Which excitation classes a density-matrix bound needs: formaldoxime (H₂CNOH), (8e, 8o)

The model geometry is planar Cs, with these bond lengths in Å: C–N 1.26; N–O 1.39; C–H1 1.09; C–H2 1.08; O–H3 0.97. Angles: O–N–C 116°, H1–C–N 124°, H2–C–N 116°, H3–O–N 105°. Dihedrals: O–N–C–H1 0°, H3–O–N–C 180°. H is the Coulomb Hamiltonian of 8 electrons in the 8 natural orbitals of a ¹A′ CASSCF/cc-pVDZ solution, with 8 inner orbitals (7 a′, 1 a″) kept full. This finite model is defined by its integrals in double precision, and its lower bounds say nothing about the continuum.

Orbitals (Cs labels; main atomic weights):
1 (a′): σ(C–N); N 2p 46%, C 2p 28%
2 (a′): σ(O–H3); O 2p 58%, H3 1s 26%
3 (a′): σ(N–O); O 2p 55%, N 2p 39%
4 (a″): π(C–N); N 2p 52%, C 2p 47%
5 (a″): π*(C–N); C 2p 51%, N 2p 44%
6 (a′): σ*(N–O); N 2p 40%, O 2p 32%
7 (a′): σ*(O–H3); H3 1s 57%, O 2p 22%, non-valence 10%
8 (a′): σ*(C–N); C 2p 28%, N 2p 28%, C 2s 23%

The determinant Φ with occupations |22220000⟩ lies at −168.8558 hartree. E is H's lowest singlet eigenvalue, in millihartree (mEh) from there, and −E will be called the correlation energy. If operators are sorted by whether each index is filled or empty in Φ, which classes tighten the lower bound?

Energy bounds are rounded outwards (lower ones down, upper ones up). The gaps and percentages that follow come from the printed numbers.

⟨H⟩ is linear in the one- and two-electron density matrices (the moments), so its minimum under conditions that every state obeys is a lower bound, here certified in interval arithmetic. The minimizing moments are called the optimum. With annihilators a, occupations n = a†a and their total N, ⟨B†B⟩ ≥ 0 for any linear combination B of monomials aa (D), a†a† (Q) or a†a (G). For aaa (T1) or a†aa (T2), the three-electron terms cancel in ⟨B†B + BB†⟩ ≥ 0. The moments are spin-invariant, and obey the sum rules ⟨X(N − 8)⟩ = ⟨XS_z⟩ = 0 for X = 1 or a†a.

Full CI (924 ¹A′ functions) gives a state Ψ with the leading weights |22220000⟩ 0.927, |22202000⟩ 0.028, |22020200⟩ 0.013, |12211001⟩ 0.0075, |20220020⟩ 0.0067, |21120110⟩ 0.0027 and occupations 1.981, 1.977, 1.964, 1.929, 0.071, 0.036, 0.023, 0.019. Ψ proves E ≤ −131.836 and is numerically exact, so a lower bound's gap to that is its own slack. DQG gives E ≥ −140.20 in 0.3 s, a gap of 8.364 mEh, or 6.3% of the correlation energy.

Write o for an annihilator on the filled orbitals 1, 2, 3 and 4, and v for one on the empty 5, 6, 7 and 8. The column Φ has ⟨B†B⟩, or ⟨B†B + BB†⟩, in Φ for a monomial B on distinct spin orbitals. Moments are uncertified. Barring one class of monomials from the B of DQG gives:
class | monomials | Φ | E ≥ without it | factor on the gap
oo (D) | C(8,2) = 28 | 1 | −144.59 | ×1.52
ov (D) | 8×8 = 64 | 0 | −141.04 | ×1.10
vv (D) | C(8,2) = 28 | 0 | −144.62 | ×1.53
o†o† (Q) | C(8,2) = 28 | 0 | −143.44 | ×1.39
o†v† (Q) | 8×8 = 64 | 0 | −140.56 | ×1.04
v†v† (Q) | C(8,2) = 28 | 1 | −143.43 | ×1.39
o†o (G) | 8×8 = 64 | 0 | −295.1 | ×19.5
o†v (G) | 8×8 = 64 | 0 | −562 | ×51.4
v†o (G) | 8×8 = 64 | 1 | −557 | ×50.8
v†v (G) | 8×8 = 64 | 0 | −338 | ×24.6

Without vv, the optimum violates D, for example on orbitals 4 [π(C–N)], 5 [π*(C–N)] and 6 [σ*(N–O)]. Take B₁ = a₄↓a₄↑, B₂ = a₅↓a₅↑ and B₃ = a₆↓a₆↑.
rounded mean of | Ψ | optimum
B₁†B₁ = n₄↑n₄↓ | 0.958 | 0.957
B₂†B₂ = n₅↑n₅↓ | 0.030 | 0.034
B₃†B₃ = n₆↑n₆↓ | 0.014 | 0.017
B₁†B₂ = a†₄↑a†₄↓a₅↓a₅↑ | −0.168 | −0.181
B₁†B₃ = a†₄↑a†₄↓a₆↓a₆↑ | −0.007 | −0.036
B₂†B₃ = a†₅↑a†₅↓a₆↓a₆↑ | 0.002 | −0.010
For B = B₁ + 4B₂ + 3B₃, the last column gives ⟨B†B⟩ = 0.957 + 16×0.034 + 9×0.017 − 8×0.181 − 6×0.036 − 24×0.010 = −0.250, against 0.226 in Ψ.

Without o†o†, the optimum violates Q, for example on orbitals 3 [σ(N–O)], 4 [π(C–N)] and 5 [π*(C–N)]. Take B₁ = a†₅↑a†₅↓, B₂ = a†₄↑a†₄↓ and B₃ = a†₃↑a†₃↓.
rounded mean of | Ψ | optimum
B₁†B₁ = (1−n₅↑)(1−n₅↓) = 1 − n₅↑ − n₅↓ + n₅↑n₅↓ | 0.958 | 0.956
B₂†B₂ = (1−n₄↑)(1−n₄↓) = 1 − n₄↑ − n₄↓ + n₄↑n₄↓ | 0.030 | 0.033
B₃†B₃ = (1−n₃↑)(1−n₃↓) = 1 − n₃↑ − n₃↓ + n₃↑n₃↓ | 0.014 | 0.016
B₁†B₂ = a₅↓a₅↑a†₄↑a†₄↓ = a†₄↑a†₄↓a₅↓a₅↑ | −0.168 | −0.178
B₁†B₃ = a₅↓a₅↑a†₃↑a†₃↓ = a†₃↑a†₃↓a₅↓a₅↑ | −0.004 | −0.031
B₂†B₃ = a₄↓a₄↑a†₃↑a†₃↓ = a†₃↑a†₃↓a₄↓a₄↑ | 0.001 | −0.010
For B = B₁ + 4B₂ + 3B₃, the last column gives ⟨B†B⟩ = 0.956 + 16×0.033 + 9×0.016 − 8×0.178 − 6×0.031 − 24×0.010 = −0.222, against 0.220 in Ψ.

Without o†v, the optimum violates G, for example on orbitals 2 [σ(O–H3)], 4 [π(C–N)], 5 [π*(C–N)] and 7 [σ*(O–H3)]. Take B₁ = a†₅↑a₄↑, B₂ = a†₄↓a₅↓ and B₃ = a†₂↑a₇↑.
rounded mean of | Ψ | optimum
B₁†B₁ = n₄↑(1−n₅↑) = n₄↑ − n₄↑n₅↑ | 0.963 | 0.923
B₂†B₂ = (1−n₄↓)n₅↓ = n₅↓ − n₄↓n₅↓ | 0.035 | 0.076
B₃†B₃ = (1−n₂↑)n₇↑ = n₇↑ − n₂↑n₇↑ | 0.010 | 0.068
B₁†B₂ = a†₄↑a₅↑a†₄↓a₅↓ = a†₄↑a†₄↓a₅↓a₅↑ | −0.168 | −0.265
B₁†B₃ = a†₄↑a₅↑a†₂↑a₇↑ = −a†₂↑a†₄↑a₇↑a₅↑ | 0.007 | 0.244
B₂†B₃ = a†₅↓a₄↓a†₂↑a₇↑ = −a†₂↑a†₅↓a₇↑a₄↓ | −0.001 | 0.000
For B = B₁ + 2B₂ − 2B₃, the last column gives ⟨B†B⟩ = 0.923 + 4×0.076 + 4×0.068 − 4×0.265 − 4×0.244 − 8×0.000 = −0.537, against 0.451 in Ψ.

Now add one three-index class to DQG. An eigenvalue is the least value of a condition's mean square over B with coefficients of norm 1, here at the DQG optimum (– if above −10⁻⁵).
class | monomials | Φ | eigenvalue | E ≥ | gap closed
ooo (T1) | C(8,3) = 56 | 1 | – | −140.20 | 0%
oov (T1) | C(8,2)×8 = 224 | 0 | −0.0044 | −136.03 | 50%
ovv (T1) | 8×C(8,2) = 224 | 0 | −0.0044 | −136.56 | 44%
vvv (T1) | C(8,3) = 56 | 1 | – | −140.20 | 0%
o†oo (T2) | 8×C(8,2) = 224 | 0 | −0.00007 | −140.20 | 0%
o†ov (T2) | 8×8×8 = 512 | 0 | −0.0042 | −136.87 | 40%
o†vv (T2) | 8×C(8,2) = 224 | 1 | – | −140.20 | 0%
v†oo (T2) | 8×C(8,2) = 224 | 1 | – | −140.20 | 0%
v†ov (T2) | 8×8×8 = 512 | 0 | −0.0043 | −136.42 | 45%
v†vv (T2) | 8×C(8,2) = 224 | 0 | – | −140.20 | 0%

Within oov, the DQG optimum violates T1, for example on orbitals 3 [σ(N–O)], 4 [π(C–N)], 5 [π*(C–N)] and 6 [σ*(N–O)]. Take B₁ = a₆↑a₄↓a₄↑ and B₂ = a₅↑a₄↑a₃↓ (braces are anticommutators).
rounded mean of | Ψ | DQG
{B₁†, B₁} = n₄↑n₄↓n₆↑ + (1−n₄↑)(1−n₄↓)(1−n₆↑) = 1 − n₄↑ − n₄↓ − n₆↑ + n₄↑n₄↓ + n₄↑n₆↑ + n₄↓n₆↑ | 0.0451 | 0.0451
{B₂†, B₂} = n₃↓n₄↑n₅↑ + (1−n₃↓)(1−n₄↑)(1−n₅↑) | 0.0011 | 0.0006
{B₁†, B₂} = −[n₄↑ + (1−n₄↑)]a†₄↓a†₆↑a₅↑a₃↓ = −a†₄↓a†₆↑a₅↑a₃↓ | 0.0047 | 0.0102
In the last column the cross term's size exceeds the Cauchy–Schwarz limit √(0.0451×0.0006) = 0.0052. For B = B₁ − 3B₂, ⟨B†B + BB†⟩ = 0.0451 + 9×0.0006 − 6×0.0102 = −0.0107, against 0.0268 in Ψ. Alone, this 2×2 block gives E ≥ −140.17, closing 0.4% of the gap.

Two classes in the same B also bring their cross terms. The best six of the 21 pairs within T1 or T2:
pair | their separate shares | E ≥ | gap closed
o†oo with v†ov | 0% and 45% | −134.90 | 63%
o†ov with v†vv | 40% and 0% | −134.90 | 63%
oov with ovv | 50% and 44% | −135.08 | 61%
o†ov with v†ov | 40% and 45% | −135.30 | 59%
oov with vvv | 50% and 0% | −135.57 | 55%
o†vv with v†ov | 0% and 45% | −135.61 | 55%

Across o†oo and v†ov, the DQG optimum violates T2, for example on orbitals 3 [σ(N–O)], 4 [π(C–N)], 5 [π*(C–N)] and 6 [σ*(N–O)]. Take B₁ = a†₃↓a₄↓a₄↑ and B₂ = a†₆↑a₅↑a₄↑.
rounded mean of | Ψ | DQG
{B₁†, B₁} = (1−n₃↓)n₄↑n₄↓ + n₃↓(1−n₄↑)(1−n₄↓) = n₃↓ − n₃↓n₄↑ − n₃↓n₄↓ + n₄↑n₄↓ | 0.0451 | 0.0438
{B₂†, B₂} = n₄↑n₅↑(1−n₆↑) + (1−n₄↑)(1−n₅↑)n₆↑ | 0.0013 | 0.0005
{B₁†, B₂} = [n₄↑ + (1−n₄↑)]a†₄↓a†₆↑a₅↑a₃↓ = a†₄↓a†₆↑a₅↑a₃↓ | −0.0047 | −0.0102
In the last column the cross term's size exceeds the Cauchy–Schwarz limit √(0.0438×0.0005) = 0.0047. For B = B₁ + 3B₂, ⟨B†B + BB†⟩ = 0.0438 + 9×0.0005 − 6×0.0102 = −0.0129, against 0.0286 in Ψ. Alone, this 2×2 block gives E ≥ −140.14, closing 0.7% of the gap.

Across o†ov and v†vv, the DQG optimum violates T2, for example on orbitals 3 [σ(N–O)], 4 [π(C–N)], 5 [π*(C–N)] and 6 [σ*(N–O)]. Take B₁ = a†₅↓a₆↓a₆↑ and B₂ = a†₄↑a₆↑a₃↑.
rounded mean of | Ψ | DQG
{B₁†, B₁} = (1−n₅↓)n₆↑n₆↓ + n₅↓(1−n₆↑)(1−n₆↓) = n₅↓ − n₅↓n₆↑ − n₅↓n₆↓ + n₆↑n₆↓ | 0.0470 | 0.0473
{B₂†, B₂} = n₃↑(1−n₄↑)n₆↑ + (1−n₃↑)n₄↑(1−n₆↑) | 0.0016 | −0.0002
{B₁†, B₂} = −[n₆↑ + (1−n₆↑)]a†₄↑a†₆↓a₅↓a₃↑ = −a†₄↑a†₆↓a₅↓a₃↑ | 0.0047 | 0.0102
The last column's −0.0002 for B₂ is already impossible, and the cross term makes it worse. For B = B₁ − 3B₂, ⟨B†B + BB†⟩ = 0.0473 − 9×0.0002 − 6×0.0102 = −0.0157, against 0.0332 in Ψ. Alone, this 2×2 block gives E ≥ −140.10, closing 1.2% of the gap.

From the best pair, classes are added according to the eigenvalue that they expose at the last optimum.
added | eigenvalue | spin-adapted operators | E ≥ | gap over −E | DQG gap closed | seconds
o†oo, v†ov | −0.0069 | 280 | −134.90 | 2.3% | 63% | 0.6
o†vv | −0.0023 | 368 | −133.87 | 1.5% | 76% | 1.0
o†ov | −0.0010 | 560 | −133.033 | 0.91% | 86% | 3.0
v†vv | −0.00043 | 648 | −132.527 | 0.52% | 92% | 4.7
v†oo | −0.00012 | 736 | −132.225 | 0.30% | 95% | 5.5
ooo, oov, ovv, vvv | not calculated | 960 | −132.223 | 0.29% | 95% | 5.6

With 29% of the operators, o†oo and v†ov bring 66% of what all of T1 and T2 bring.